Handy–Bessis bounds for the well x¹⁰ − x⁸ − 2x⁶ + 6x²

A particle on the whole line has H = ½p² + V, with V = x¹⁰ − x⁸ − 2x⁶ + 6x² and ħ = m = 1. Bound the lowest level, E₀.

Bounds, including derived ones, are rounded outwards (lower ones down, upper ones up). Widths come from the printed numbers.

The lowest state has no node, so μₜ = ∫xᵗψ dx are the moments of a positive measure. For a test function h, (H − E)h = R with
  R = −0.5h″ + (x¹⁰ − x⁸ − 2x⁶ + 6x² − E)h.
At E = E₀, ∫Rψ dx = 0. Taking h = xᵗ for even t gives
  μₜ₊₁₀ − μₜ₊₈ − 2μₜ₊₆ + 6μₜ₊₂ − Eμₜ − 0.5t(t − 1)μₜ₋₂ = 0
With μ₀ = 1, in terms of E, μ₂, μ₄, μ₆ and μ₈,
  μ₁₀ = E − 6μ₂ + 2μ₆ + μ₈
  μ₁₂ = 1 + E − 6μ₂ + Eμ₂ − 6μ₄ + 2μ₆ + 3μ₈
  μ₁₄ = 1 + 3E − 12μ₂ + Eμ₂ − 6μ₄ + Eμ₄ + 5μ₈
  μ₁₆ = 3 + 5E − 24μ₂ + 3Eμ₂ − 3μ₄ + Eμ₄ + 4μ₆ + Eμ₆ + 5μ₈
  μ₁₈ = 5 + 5E − 12μ₂ + 5Eμ₂ − 15μ₄ + 3Eμ₄ + 20μ₆ + Eμ₆ + 9μ₈ + Eμ₈

Their Hankel matrix must be positive. For instance,
  μ₆μ₁₀ − μ₈² = Eμ₆ − 6μ₂μ₆ + 2μ₆² + μ₆μ₈ − μ₈² ≥ 0
  μ₈μ₁₂ − μ₁₀² = −E² + 12Eμ₂ − 4Eμ₆ + μ₈ − Eμ₈ − 36μ₂² + 24μ₂μ₆ + 6μ₂μ₈ + Eμ₂μ₈ − 6μ₄μ₈ − 4μ₆² − 2μ₆μ₈ + 2μ₈² ≥ 0
Where that fails, some h has R > 0, which the integral above forbids at E₀. At E = 0.7,
  h = x⁴ − 3x² + 4
  h″ = 12x² − 6
  R = x¹⁴ − 4x¹² + 5x¹⁰ + 2x⁸ − 2x⁶ − 18.7x⁴ + 20.1x² + 0.2
R is positive, with minimum 0.20 at x = 0. As h > 0 too, the local energy E + R/h exceeds E, and E₀ > 0.7 (Barta).
At E = 2.5,
  h = x⁶ − 6x⁴ + 12x² − 7
  h″ = 30x⁴ − 72x² + 24
  R = x¹⁶ − 7x¹⁴ + 16x¹² − 7x¹⁰ − 11x⁸ − 24.5x⁶ + 72x⁴ − 36x² + 5.5
R is positive, with minimum 0.42 at x ≈ ±0.555. Here h changes sign at x ≈ ±1.00. Kept only where h < 0, so that hR < 0, the test function is a trial state of energy below E, so E₀ < 2.5.
The table has the best bounds found as more moments are used, each with an exactly checked h. Diagonalization guides the search for E. The interval's width is relative to the first excitation energy, E₁ − E₀ ≈ 3.04.

moments up to | largest parity block | E₀ | width | seconds
x¹⁰ | 3 | ≥ −0.1 | — | 0.03
x¹² | 4 | ≥ −0.1 | — | 0.02
x¹⁴ | 4 | ≥ 0.7 | — | 0.02
x¹⁶ | 5 | [0.7, 2.3] | 0.53 | 0.03
x²⁰ | 6 | [1.53, 1.657] | 0.042 | 0.04
x²⁴ | 7 | [1.6346, 1.6407] | 0.0020 | 0.05
x²⁸ | 8 | [1.6380, 1.6399] | 6.3×10⁻⁴ | 0.06
x³² | 9 | [1.63844, 1.63889] | 1.5×10⁻⁴ | 0.07
x⁴⁰ | 11 | [1.638699, 1.638718] | 6.3×10⁻⁶ | 0.1

Any positive factor may multiply both the measure and the test function, which changes the recursion. With moments up to x²⁰, and factors scaled to the diagonalized state's size:

factor | E₀ | width
exp(−0.6x²) | [1.6349, 1.661] | 0.0086
exp(−1.6x²) | [1.618, 1.650] | 0.011
exp(−4x²) | [1.607, 1.72] | 0.037
exp(−0.6x⁴) | [1.54, 1.671] | 0.043
exp(−1.6x⁴) | [−165.7, 1.70] | 55
exp(−4x⁴) | ≤ 1.87 | —

With the factor exp(−0.6x²),
  R = −0.5h″ + 1.2xh′ + (x¹⁰ − x⁸ − 2x⁶ + 5.28x² + 0.6 − E)h
  μₜ₊₁₀ − μₜ₊₈ − 2μₜ₊₆ + 5.28μₜ₊₂ + [0.6(2t + 1) − E]μₜ − 0.5t(t − 1)μₜ₋₂ = 0
At E = 1.62,
  h = x⁸ − 7.5x⁶ + 21x⁴ − 32.6x² + 31.8
  h′ = 8x⁷ − 45x⁵ + 84x³ − 65.2x
  h″ = 56x⁶ − 225x⁴ + 252x² − 65.2
  R = x¹⁸ − 8.5x¹⁶ + 26.5x¹⁴ − 38.6x¹² + 27.68x¹⁰ + 2.38x⁸ − 27.07x⁶ + 19.752x⁴ − 3.084x² + 0.164
R is positive, with minimum 0.026 at x ≈ ±0.311. Also h > 0, so E₀ > 1.62.
At E = 1.67,
  h = x¹⁰ − 20x⁸ + 140x⁶ − 370x⁴ + 600x² − 563
  h′ = 10x⁹ − 160x⁷ + 840x⁵ − 1480x³ + 1200x
  h″ = 90x⁸ − 1120x⁶ + 4200x⁴ − 4440x² + 1200
  R = x²⁰ − 21x¹⁸ + 158x¹⁶ − 470x¹⁴ + 695.28x¹² − 517.67x¹⁰ − 113.4x⁸ + 590.6x⁶ − 312.1x⁴ + 45.36x² + 2.41
R is positive, with minimum 2.0 at x ≈ ±0.583. Here h changes sign at x ≈ ±1.43, so E₀ < 1.67.

moments up to | E₀ with this factor | width | seconds
x¹⁰ | ≥ 0.5 | — | 0.02
x¹² | [0.5, 2.7] | 0.72 | 0.03
x¹⁴ | [1.39, 2.7] | 0.43 | 0.03
x¹⁶ | [1.39, 1.75] | 0.12 | 0.03
x²⁰ | [1.6349, 1.661] | 0.0086 | 0.04
x²⁴ | [1.6349, 1.6402] | 0.0017 | 0.04
x²⁸ | [1.63830, 1.6400] | 5.6×10⁻⁴ | 0.06
x³² | [1.63840, 1.63880] | 1.3×10⁻⁴ | 0.07
x⁴⁰ | [1.638699, 1.6387161] | 5.6×10⁻⁶ | 0.1

E₀ is concave in the coefficient of x⁸ in V, with slope ⟨x⁸⟩. The same method gives E₀ ≥ 1.631082 at −1.1 and E₀ ≥ 1.64565 at −0.9. The chords to E₀ ≤ 1.6387161 at −1 put ⟨x⁸⟩ in [0.0693, 0.0764], and diagonalization gives 0.0726.

Perturbation theory about the oscillator 5.12x², whose lowest state is exp(−1.6x²), multiplies that state by 1 + h₁ + h₂ + …, with
  h₁ = (−8134297x² + 15930000x⁴ + 13593600x⁶ − 2662400x⁸ − 5242880x¹⁰)/167772160
Its partial sums, of the terms as rounded, compare with the best bounds on E₀ as follows.

order | energy term | sum | (sum − nearer bound)/(E₁ − E₀)
0 and 1 | ≈ 1.64848 | 1.64848 | 0.0032
2 | ≈ −0.07110 | 1.57738 | −0.020
3 | ≈ 3.03537 | 4.61275 | 0.98
4 | ≈ −440.18467 | −435.57192 | −140

Let E* be the lowest level for odd states. With test functions x exp(−0.6x²) h,
  R = −0.5h″ + (1.2x − x⁻¹)h′ + (x¹⁰ − x⁸ − 2x⁶ + 5.28x² + 1.8 − E)h
  μₜ₊₁₀ − μₜ₊₈ − 2μₜ₊₆ + 5.28μₜ₊₂ + [0.6(2t + 3) − E]μₜ − 0.5t(t + 1)μₜ₋₂ = 0
  μ₁₀ = −1.8 + E − 5.28μ₂ + 2μ₆ + μ₈
  μ₁₂ = 1.2 + E − 9.48μ₂ + Eμ₂ − 5.28μ₄ + 2μ₆ + 3μ₈
  μ₁₄ = −2.4 + 3E − 10.04μ₂ + Eμ₂ − 11.88μ₄ + Eμ₄ + 0.72μ₆ + 5μ₈
At E = 4.58,
  h = x⁸ − 6.3x⁶ + 15.1x⁴ − 22.6x² + 23.4
  h′ = 8x⁷ − 37.8x⁵ + 60.4x³ − 45.2x
  h″ = 56x⁶ − 189x⁴ + 181.2x² − 45.2
  R = x¹⁸ − 7.3x¹⁶ + 19.4x¹⁴ − 25.1x¹² + 21.08x¹⁰ − 4.644x⁸ − 30.918x⁶ + 43.474x⁴ − 18.86x² + 2.748
R is positive, with minimum 0.15 at x ≈ ±0.578. Also h > 0, so E* > 4.58.
At E = 4.85,
  h = x¹⁰ − 10x⁸ + 40x⁶ − 84x⁴ + 130x² − 128
  h′ = 10x⁹ − 80x⁷ + 240x⁵ − 336x³ + 260x
  h″ = 90x⁸ − 560x⁶ + 1200x⁴ − 1008x² + 260
  R = x²⁰ − 11x¹⁸ + 48x¹⁶ − 104x¹⁴ + 139.28x¹² − 133.85x¹⁰ − 41.3x⁸ + 338.48x⁶ − 300.6x⁴ + 79.66x² + 0.4
R is positive, with minimum 0.40 at x = 0. Here h changes sign at x ≈ ±1.54, so E* < 4.85.
Moments up to x⁴⁰ put E* in [4.67389, 4.674037], and E* − E₀ in [3.035173, 3.035338].